Spectral gap of a quantum graph with 13 vertices and 21 wires

The wires are AK, BC, CF, DM, EF, FG, FL, GJ, HI of length 1; AB, AC, CD, DG, GK, HJ, IK of length 2; BE, EH, EJ, IL, JL of length 4. The Hamiltonian is −d²/dx², with ψ continuous and outgoing slopes that add up to zero at each vertex, so λ₁ = 0. Bound the gap λ₂. Which wire's length matters most?

Bounds are rounded outwards (lower ones down, upper ones up). Percentages and ratios come from the printed bounds.

Cutting DM disconnects the graph, so rearrangement compares it only with an interval of the same length 43 (Nicaise): λ₂ ≥ π²/1849 ≥ 0.00533.

From above, take ψ linear on each wire, with A = 7, B = 9, C = 8, D = 10, E = −1, F = 1, G = 1, H = −9, I = −8, J = −5, K = 2, L = −5, M = 11.

wire | ℓ | ∫ψ′² | ∫ψ | ∫ψ²
AB | 2 | 2 | 16 | 386/3
AC | 2 | 1/2 | 15 | 338/3
AK | 1 | 25 | 9/2 | 67/3
BC | 1 | 1 | 17/2 | 217/3
BE | 4 | 25 | 16 | 292/3
CD | 2 | 2 | 18 | 488/3
CF | 1 | 49 | 9/2 | 73/3
DG | 2 | 81/2 | 11 | 74
DM | 1 | 1 | 21/2 | 331/3
EF | 1 | 4 | 0 | 1/3
EH | 4 | 16 | −20 | 364/3
EJ | 4 | 4 | −12 | 124/3
FG | 1 | 0 | 1 | 1
FL | 1 | 36 | −2 | 7
GJ | 1 | 36 | −2 | 7
GK | 2 | 1/2 | 3 | 14/3
HI | 1 | 1 | −17/2 | 217/3
HJ | 2 | 8 | −14 | 302/3
IK | 2 | 50 | −6 | 104/3
IL | 4 | 9/4 | −26 | 172
JL | 4 | 0 | −20 | 100
all | 43 | 1215/4 | −5/2 | 1467

With its mean removed, λ₂ ≤ (1215/4)/(1467 − (−5/2)²/43) = 52245/252299 ≤ 0.2071.

On all such functions, ∫ψ′² − 0.18∫ψ² has the diagonal (1.7, 1.33, 2.64, 1.7, 0.97, 3.76, 2.64, 1.33, 1.33, 1.34, 1.7, 0.96, 0.94) and the off-diagonals −1.03 for ℓ = 1, −0.56 for ℓ = 2 and −0.37 for ℓ = 4. Of its pivots 1.70, 1.15, 1.17, 1.43, 0.694, −0.310, 8.52, 1.70, 0.707, 2.35, 1.36, 0.958, 0.179, one is negative, so these functions' gap exceeds 0.18. The rest of a general ψ vanishes at the vertices, adds its energy without a cross term, and costs at least π²/16. By Cauchy–Schwarz, 1/λ₂ ≤ 1/0.18 + 16/π², so λ₂ ≥ 0.1393. Dividing the wires into equal elements, the same two arguments give:

length | nodes | lower | upper | width/upper | time
1 | 35 | 0.1810 | 0.1844 | 1.8% | 3 ms
1/2 | 78 | 0.18147 | 0.18232 | 0.47% | 7 ms
1/4 | 164 | 0.18159 | 0.18181 | 0.12% | 30 ms
1/8 | 336 | 0.181618 | 0.181672 | 0.030% | 90 ms

On a wire of length ℓ, a solution of energy k² is fixed by its end values, which allows an exact count. The number of levels below k² is Σ⌊kℓ/π⌋ plus the number of negative Gaussian pivots of the vertex matrix with diagonal Σ cot kℓ and off-diagonals −1/sin kℓ.

Here every kℓ is below π, so only the pivots count.

k | pivots, A to M | count
0.42617 | 3.95, 2.50, 2.42, 3.22, 0.710, −15.0, 6.80, 3.28, 1.16, 2.92, 2.26, 1.40, 0.00031 | 1
0.42618 | 3.95, 2.50, 2.42, 3.22, 0.709, −15.0, 6.80, 3.28, 1.16, 2.92, 2.26, 1.40, −4.6×10⁻⁵ | 2

The count alone gives 0.1816208 ≤ λ₂ ≤ 0.1816294, and its lower bound is 34 times the first one.

Shortening a wire cannot lower λ₂. Here each in turn loses a length of 1/2.

wire | trial ψ at its vertices | new λ₂ ≥ | new λ₂ ≤ | change of midpoint
BE | 9, −1 | 0.18631 | 0.18632 | +2.6%
IK | −8, 2 | 0.18945 | 0.18946 | +4.3%
DG | 10, 1 | 0.18767 | 0.18769 | +3.3%
EH | −1, −9 | 0.18477 | 0.18478 | +1.7%
CF | 8, 1 | 0.19829 | 0.19830 | +9.2%
FL | 1, −5 | 0.19131 | 0.19132 | +5.3%
GJ | 1, −5 | 0.19219 | 0.19220 | +5.8%
AK | 7, 2 | 0.19039 | 0.19040 | +4.8%
EJ | −1, −5 | 0.18269 | 0.18270 | +0.59%
HJ | −9, −5 | 0.18478 | 0.18479 | +1.7%
IL | −8, −5 | 0.18535 | 0.18536 | +2.1%
AB | 7, 9 | 0.18635 | 0.18636 | +2.6%
CD | 8, 10 | 0.18582 | 0.18583 | +2.3%
EF | −1, 1 | 0.18206 | 0.18207 | +0.24%
AC | 7, 8 | 0.18506 | 0.18507 | +1.9%
BC | 9, 8 | 0.18656 | 0.18657 | +2.7%
DM | 10, 11 | 0.18577 | 0.18578 | +2.3%
GK | 1, 2 | 0.18196 | 0.18197 | +0.19%
HI | −9, −8 | 0.18477 | 0.18478 | +1.7%
FG | 1, 1 | 0.18168 | 0.18169 | +0.03%
JL | −5, −5 | 0.18392 | 0.18393 | +1.3%

Among these, the largest rise is 9.2%, for CF.